Three different atoms in a one-dimensional trap

Atoms A, B and C of masses 3, 6 and 4 move on a continuous line, each in a harmonic trap with ħ = ω = 1. Pairs repel by gδ(x − x′), with g(AB) = 1, g(AC) = 2 and g(BC) = 10. E is the second level of odd parity of the internal motion, without the centre of mass's ½.

Bounds are rounded outwards (lower ones down, upper ones up). Gaps come from the printed numbers.

In mass-scaled coordinates this is a plane oscillator, where a pair of reduced mass μ makes a δ line of strength γ = g√μ: 1√2 = 1.4142 for AB, 2√(12/7) = 2.6186 for AC and 10√(12/5) = 15.492 for BC. Each ordering fills a wedge of angle φ, with cos²φ = 2 × (12/7)/3² = 8/21 (51.89°) for BAC, cos²φ = 2 × (12/5)/6² = 2/15 (68.58°) for ABC and cos²φ = (12/7) × (12/5)/4² = 9/35 (59.53°) for ACB. Free levels are 2, 2, 4, 4, 4, 4, 6, 6, …, and hard cores on all three pairs give 1 + 180°/59.53° in ACB, so 2 ≤ E ≤ 4.024.

In the free states with (1, 0) and (0, 1) quanta along and across AB, √π V = 1.4142 × [[1, 0], [0, 0]] + 2.6186 × [[8/21, 0.4856], [0.4856, 13/21]] + 15.492 × [[2/15, −0.3399], [−0.3399, 13/15]] ≈ [[4.477, −3.994], [−3.994, 15.047]], with eigenvalues 3.138 and 16.386, so first order estimates 2 + 16.386/√π = 11.245, beyond even the hard-core value.

Weinstein weakens each line by letting it act on only n Hermite modes. With G their free resolvent, each negative eigenvalue of 1/γ + G(ε) is a level lifted above ε. Take ε = 3.35 and the mode x exp(−x²/2), which leaves 1.85 for the motion across. On one line G = Γ(−0.675)/2Γ(−0.175) = 0.31354. Between lines whose directions differ by θ, √π G = Σⱼ C(2j, j) 4⁻ʲ cos²ʲ⁻¹θ (cos²θ − 2j sin²θ)/(2j + 2 − ε):
AB and AC, θ = 51.89°: √(8/21) × [−1/1.35 − (3/7)/0.65 − (44/147)/2.65 − (200/1323)/4.65 − (640/9261)/6.65 + …], so the whole series gives G = −0.54367
AB and BC, θ = 68.58°: √(2/15) × [−1/1.35 − (4/5)/0.65 − (1/6)/2.65 − (19/675)/4.65 − (119/27000)/6.65 + …], so G = −0.42051
AC and BC, θ = 180° − 59.53°: −√(9/35) × [−1/1.35 − (43/70)/0.65 − (513/1960)/2.65 − (243/2800)/4.65 − 0.0264/6.65 + …], so G = 0.51737.
On AB, AC and BC, 1/γ + G = [[0.70711 + 0.31354, −0.54367, −0.42051], [−0.54367, 0.38188 + 0.31354, 0.51737], [−0.42051, 0.51737, 0.06455 + 0.31354]], with eigenvalues −0.0048, 0.362 and 1.74. Of two free levels under 3.35, one can stay, so E ≥ 3.35. At 3.4, [[1.074, −0.555, −0.436], [−0.555, 0.749, 0.533], [−0.436, 0.533, 0.432]] lifts zero of two, too few.

Rayleigh–Ritz with polynomials in each wedge's polar coordinates gives upper bounds. Gaps are relative to the shift from 2, about 1.49.
n | trial functions | lower | upper | gap | time
1 | hard cores | 3.35 | 4.03 | 46% | 0.12 s
2 | 18 | 3.486 | 3.517 | 2.1% | 90 ms
4 | 60 | 3.49304 | 3.49375 | 0.048% | 0.098 s
8 | 126 | 3.493652 | 3.493737 | 0.0057% | 0.14 s
16 | 270 | 3.493724 | 3.493737 | 0.00087% | 0.30 s
32 | 432 | 3.4937342 | 3.4937361 | 0.00013% | 0.72 s
So 3.4937342 ≤ E ≤ 3.4937361. Eight modes give 3.492 without AB (whose trial ⟨V⟩ is 0.0004), 3.166 without AC (whose trial ⟨V⟩ is 0.295) and 3.063 without BC (whose trial ⟨V⟩ is 0.081).

The same methods enclose the other low levels of this symmetry.
level | free | bounds (lower at n = 8) | all cores hard
lowest | 2 | [2.971249, 2.971294] | 1 + 180°/68.58° ≈ 3.625 in ABC
third | 4 | [4.071848, 4.071850] | 1 + 180°/51.89° ≈ 4.469 in BAC
fourth | 4 | [4.88918, 4.88935] | 3 + 180°/68.58° ≈ 5.625 in ABC
fifth | 4 | [5.42314, 5.42351] | 3 + 180°/59.53° ≈ 6.024 in ACB
sixth | 4 | [5.615950, 5.615960] | 1 + 360°/68.58° ≈ 6.249 in ABC

Scaling all couplings:
g(AB), g(AC), g(BC) | lower at n = 16 | upper
0.1, 0.2, 1 | 2.5845661 | 2.5845672
0.5, 1, 5 | 3.2213091 | 3.2213174
2, 4, 20 | 3.732206 | 3.732219
10, 20, 100 | 3.9771551 | 3.9771621